Consistent marginals for the spin-(½, 1) Heisenberg comb

Each cell n ∈ ℤ has spins aₙ and bₙ of lengths ½ and 1 (ħ = 1), and

H = Σₙ [−aₙ·aₙ₊₁ + 2 aₙ·bₙ].

Bound the ground-state energy per cell, e, by requiring a cluster's density matrix to look translation invariant.

Gaps and percentages come from the printed, rounded numbers, unless stated otherwise.

On the consecutive sites b₁, a₂, b₂, a₃, b₃ (written b₁…b₃), sharing each term equally among its copies gives

K = −a₂·a₃ + a₂·b₂ + a₃·b₃,

whose translates add up to H. The lowest sectors of K begin at −2.08685 for total spin 0 (4 multiplets), −2.08685 for 1 (9) and −2.08685 for 2 (8). The lowest is a root of 64λ³ + 80λ² − 164λ − 109. So e ≥ −2.0869 (bounds are verified and rounded outwards). Averaged over translations, the true state has the same reduced density matrix (marginal) on b₁a₂b₂ and b₂a₃b₃, and minimizing ⟨K⟩ under that condition raises the bound to −2.0686. To see what matters, each row below requires one more operator to have the same mean on all its copies in the cluster. Each was picked for its gain and simplicity, from up to 13 tried at that step.

operator | copies' means in the previous optimal density matrix | e ≥ | part of the full gain so far | lost if only this row is dropped (from unrounded values)
bₙ·aₙ₊₁ | 0.14, −0.31 | −2.0820 | 27% | 48%
{aₙ₊₁·bₙ, bₙ·bₙ₊₁} (anticommutator) | −1.355, −1.406 | −2.0758 | 61% | 3%
aₙ·bₙ | −0.976, −0.988 | −2.0748 | 66% | 38%
bₙ·bₙ₊₁ | 0.77, 0.63 | −2.0688 | 99% | 33%

The multipliers of these conditions add terms that cancel between translates. Rounded, they give the certificate

K′ = −a₂·a₃ + 1.76 a₂·b₂ + 0.24 a₃·b₃ + 0.26 b₁·a₂ − 0.26 b₂·a₃ + 0.05 {a₂·b₁, b₁·b₂} − 0.05 {a₃·b₂, b₂·b₃} + 0.07 b₁·b₂ − 0.07 b₂·b₃.

The lowest sectors of K′ begin at −2.061 for total spin 0, −2.057 for 1 and −2.06934 for 2. So e ≥ −2.0694. The last row's −2.0688 uses the multipliers before rounding, and the full −2.0686 uses all the conditions, in separate certificates.

Matrix-product states of bond dimension χ give e ≤ −2.049 (χ = 2), −2.06419 (χ = 4), −2.064290 (χ = 8) and −2.064291 (χ = 16 to 32). The best product state found has −1.250000, so the correlation energy is about 0.814291. The table's three lower bounds impose no condition, equal means for the terms of H, and equal marginals. The gap from the third to −2.064291 is given relative to the correlation energy.

best cluster tried of each length | states | no condition | terms of H | marginals | gap | time
a₁b₁a₂ | 12 | −2.25 | −2.25 | −2.25 | 23% | 0.04 s
a₁…b₂ | 36 | −2.0869 | −2.0869 | −2.0869 | 2.8% | 0.05 s
b₁…b₃ | 108 | −2.0869 | −2.0869 | −2.0686 | 0.53% | 0.1 s
b₁…a₄ | 216 | −2.148 | −2.0869 | −2.0668 | 0.31% | 0.1 s
b₁…b₄ | 648 | −2.077 | −2.0740 | −2.06462 | 0.040% | 0.3 s
a₁…b₄ | 1296 | −2.0728 | −2.0699 | −2.06462 | 0.040% | 0.6 s
b₁…b₅ | 3888 | −2.0728 | −2.0699 | −2.064338 | 0.0058% | 6 s

Hence −2.064338 ≤ e ≤ −2.064291. The lower bound comes from the marginals on b₁…b₅, by a separate certificate that is not printed. On b₁…b₅, operators outside H close 99% of the gap left at −2.0699.

uncertified mean | optimum on 5 spins | on 9 | trial state
aₙ·aₙ₊₁ | 0.105 | 0.097 | 0.096
aₙ·bₙ | −0.982 | −0.984 | −0.984
bₙ·aₙ₊₁ | −0.243 | −0.241 | −0.241
{aₙ₊₁·bₙ, bₙ·bₙ₊₁} | −1.384 | −1.374 | −1.374
bₙ·bₙ₊₁ | 0.628 | 0.619 | 0.618

With coefficient g on O = aₙ·bₙ, equal marginals within a₁…b₄ and freshly optimized trial states with χ ≤ 16 give:

g | e ≥ | e ≤ | product state | gap | ⟨O⟩ at the optimum | in the trial state
0.5 | −0.6353 | −0.6311 | −0.5000 | 3.2% | −0.872 | −0.880
1 | −1.0940 | −1.0924 | −0.7500 | 0.47% | −0.948 | −0.951
2 | −2.06462 | −2.064291 | −1.250000 | 0.040% | −0.984 | −0.984
3 | −3.05324 | −3.05312 | −1.75000 | 0.0092% | −0.992 | −0.992
4 | −4.047228 | −4.047176 | −2.250000 | 0.0029% | −0.995 | −0.995